Extinction rate of a population with threshold infection, hopping and erosion

Each site of an infinite chain is empty (0) or holds a particle (1). Strings of adjacent sites change as follows:
1 → 0 at rate 1
100 → 110, 001 → 011 and 101 → 111 at rate 1 each
10 → 01 and 01 → 10 at rate 0.5 each
10 → 00 and 01 → 00 at rate 1.5 each
Bound the gap α above the empty state: the supremum of the rates at which the mean particle number decays exponentially from every finite start.

Bounds are rounded outwards (lower ones down, upper ones up). Percentages come from the printed bounds.

Let [w] count the occurrences of a pattern w, with * for any site, and let a prime denote the expected rate of change. Empty sites can be eliminated, as in [10] = [1] − [11]. Then
[1]′ = −2[1] + [11] − [1*1] + [111]
[11]′ = 2[1] − 8[11] + [1*1] + 3[111]
[1*1]′ = 3[11] − 10[1*1] + [111] + 3[1**1] − 0.5[1*11] − 0.5[11*1] + 2[1111]
[111]′ = 2[11] + [1*1] − 10[111] + 0.5[1*11] + 0.5[11*1] + 3[1111]

Lower bounds. These equations need not close. It is enough to find a combination F, at least a multiple of the particle number, with F′ ≤ −γF in every finite configuration; then α ≥ γ.
- F = [1] has F′ = −2[1] + [11] − [1*1] + [111]. On the configurations 1, 11, 101, 111, 1001, 1011, 1101, 1111, −F′/F is 2.00, 1.50, 2.50, 1.33, 2.00, 2.00, 2.00, 1.25. In general −F′ − F = [01] + [101] ≥ 0, so α ≥ 1.
- F = 3[1] + [11] has F′ = −4[1] − 5[11] − 2[1*1] + 6[111]. On the configurations 1, 11, 101, 111, 1001, 1011, 1101, 1111, −F′/F is 1.33, 1.86, 1.67, 1.64, 1.33, 1.90, 1.90, 1.53. In general −F′ − 1.25F = 0.25[01] + 4[011] + 2[101] ≥ 0, so α ≥ 1.25.
- F = 30[1] + 7[11] − [1*1] + 9[111] = 29[1] + 8[11] + [001] + 8[111] has F′ = −46[1] − 11[11] − 4[1*1] − 40[111] − 3[1**1] + 5[1*11] + 5[11*1] + 25[1111]. On the configurations 1, 11, 101, 111, 1001, 1011, 1101, 1111, −F′/F is 1.53, 1.54, 1.63, 1.82, 1.58, 1.57, 1.57, 1.74. In general −F′ − 1.53F = 0.1[1] + 0.05[11] + 1.77[101] + 0.24[0011] + 2[0101] + 32[0111] + 3[1001] + 1.76[1010] ≥ 0, so α ≥ 1.53.

Upper bounds. Ending the process once its particles span more than 3 sites only speeds the decay. The shapes 1, 11, 101, 111 then have the generator G = [[−6,2,0,0], [5,−8,1,2], [8,1,−13,1], [0,5,1,−9]]. The vector f = (19, 32, 20, 28) has −Gf = (50, 85, 48, 72) ≤ 2.66f, so α ≤ 2.66. Widths 2, 4, 6, 9, 12 with f optimized give 3.69, 2.14, 1.77, 1.658, 1.6423 (the last in 4 s).

An F with F′ ≥ −γF likewise gives α ≤ γ. Linear programs over the patterns up to each length, verified in integers, give:
length | α ≥ | α ≤ | seconds
1 | 1.00 | 3.00 | 0.2
2 | 1.26 | 2.13 | 0.2
3 | 1.53 | 1.76 | 0.2
4 | 1.620 | 1.682 | 0.2
5 | 1.6374 | 1.658 | 0.4
6 | 1.6398 | 1.6491 | 0.8
8 | 1.6402 | 1.6426 | 16

So 1.6402 ≤ α ≤ 1.6423, a width of 0.13% of the upper bound. Counts of single sites reach 61% of the upper bound.